Classical Heisenberg spins on the centred rectangular lattice, with J₁ and J₃

The infinite centred rectangular lattice consists of the integer points (x, y) with x + y even, with metric R² = x² + 2y². Each site has a classical unit vector S in three dimensions, and H = Σ J Sᵢ·Sⱼ, counting each pair once, with couplings labelled by symmetry class.

class | R² | example | pairs per site
1 | 3 | (0,0) to (1,1) | 2
3 | 8 | (0,0) to (0,2) | 1

Bound the ground-state energy per site, E₀, for (J₁, J₃) = (3, 1), (−3, 2), (10, 11) and (−20, 9).

Decimal bounds are rounded outwards (lower ones down, upper ones up). Gaps come from the printed bounds.

The Luttinger–Tisza method relaxes |S| = 1 on every site to ⟨|S|²⟩ = 1 on average. The energy is then a quadratic form in Fourier modes, so E₀ ≥ min λ(k), where λ is Λ = ½ Σ J e^(ik·r), summed over the separations r. Here k·r = ux + vy.
Λ = 2J₁ cos u cos v + J₃ cos 2v

Symmetric points of the zone give:
k₁ = (0°, 0°): 2J₁ + J₃
k₂ = (90°, 90°): −J₃
k₃ = (0°, 180°): J₃ − 2J₁

For (3, 1), in terms of each class's mean C = ⟨Sᵢ·Sⱼ⟩, the energy per site is E = 6C₁ + C₃ ≥ −7. A squared sum of the spins a, b, c, … of a cluster is never negative, and averaging it over the cluster's symmetry images constrains these means. Brackets give the classes of its pairs. Elaborate squares can do better than simple ones, but are listed only where they match the best bound from λ.
On the triangle a (0,0), b (1,1), c (0,2) [ab, bc in class 1; ac in 3], ⟨|a + 2b + c|²⟩ = 6 + 8C₁ + 2C₃, so L₁ = 3 + 4C₁ + C₃ ≥ 0. So E + 5 = L₁ + 2(1 + C₁) ≥ 0.
In floating point, λ = 7, −1, −5 at the symmetric points. The least found is −5, at k₃.
Collinear spins at azimuth k·r on the site at r, with k = (0°, 180°), all at polar angle 90° (as whenever none is given), have C = (−1, 1) and E = −5. So E₀ = −5. Relative to the size of the upper bound, the gaps were 40% (bonds) and 0 (squares). The lower bound used only ⟨|S|²⟩ = 1, so it holds for every mode. The uniform mode has eigenvalue 7, so at magnetization M, E ≥ −5 + 12M², and a field h ≥ 24, which adds −hM, saturates the spins.

For (−3, 2), E = −6C₁ + 2C₃ ≥ −8.
On the sites of L₁, L₂ = ⟨|2a − 3b + 2c|²⟩ = 17 − 24C₁ + 8C₃ ≥ 0. So E + 17/4 = (1/4)L₂ ≥ 0.
Here λ = −4, −2, 8 at the symmetric points. A numerical search suggests the line k = (0, q). Along it, with t = cos q, λ = 4t² − 6t − 2, which is least at t = 3/4, where it is −17/4. The least found is −17/4, at k = (0°, 41.4°).
Coplanar spins with k = (0°, 41.4°) have C = (0.75011107, 0.12533323) and E ≤ −4.2499. So −17/4 ≤ E₀ ≤ −4.2499. The gaps were 88% (bonds) and 0.0024% (squares, at the level of rounding).

For (10, 11), E = 20C₁ + 11C₃ ≥ −31.
On the sites of L₁, L₃ = ⟨|a + b + c|²⟩ = 3 + 4C₁ + 2C₃ ≥ 0. So E + 16 = 5L₃ + (1 + C₃) ≥ 0.
Here λ = 31, −11, −9 at the symmetric points. A numerical search suggests the line k = (0, q). Along it, with t = cos q, λ = 22t² + 20t − 11, which is least at t = −5/11, where it is −171/11. The least found is −171/11, at k = (0°, 117°). A grid of N steps along each reciprocal period misses at most B(2π/N)²/8, where B sums bounds on Λ's second derivatives in those phases. With B = 42, the grids N = 8, 64, 8192 (refined only where needed, in interval arithmetic) have the least λ = −14.8492, −15.5392, −15.54545, and so prove E₀ ≥ −18.1, −15.590, −15.5455.
Coplanar spins with k = (0°, 117°) have C = (−0.45399, −0.58779) and E ≤ −15.5454. So −15.5455 ≤ E₀ ≤ −15.5454. The gaps were 99% (bonds), 2.9% (squares) and 0.00064% (Luttinger–Tisza, all from the grid and rounding).

For (−20, 9), E = −40C₁ + 9C₃ ≥ −49.
On the sites of L₁, ⟨|2b − a − c|²⟩ = 6 − 8C₁ + 2C₃, so L₄ = 3 − 4C₁ + C₃ ≥ 0. So E + 31 = 9L₄ + 4(1 − C₁) ≥ 0.
Here λ = −31, −9, 49 at the symmetric points. The least found is −31, at k₁.
Collinear spins with k = (0°, 0°) have C = (1, 1) and E = −31. So E₀ = −31. The gaps were 58% (bonds) and 0 (squares).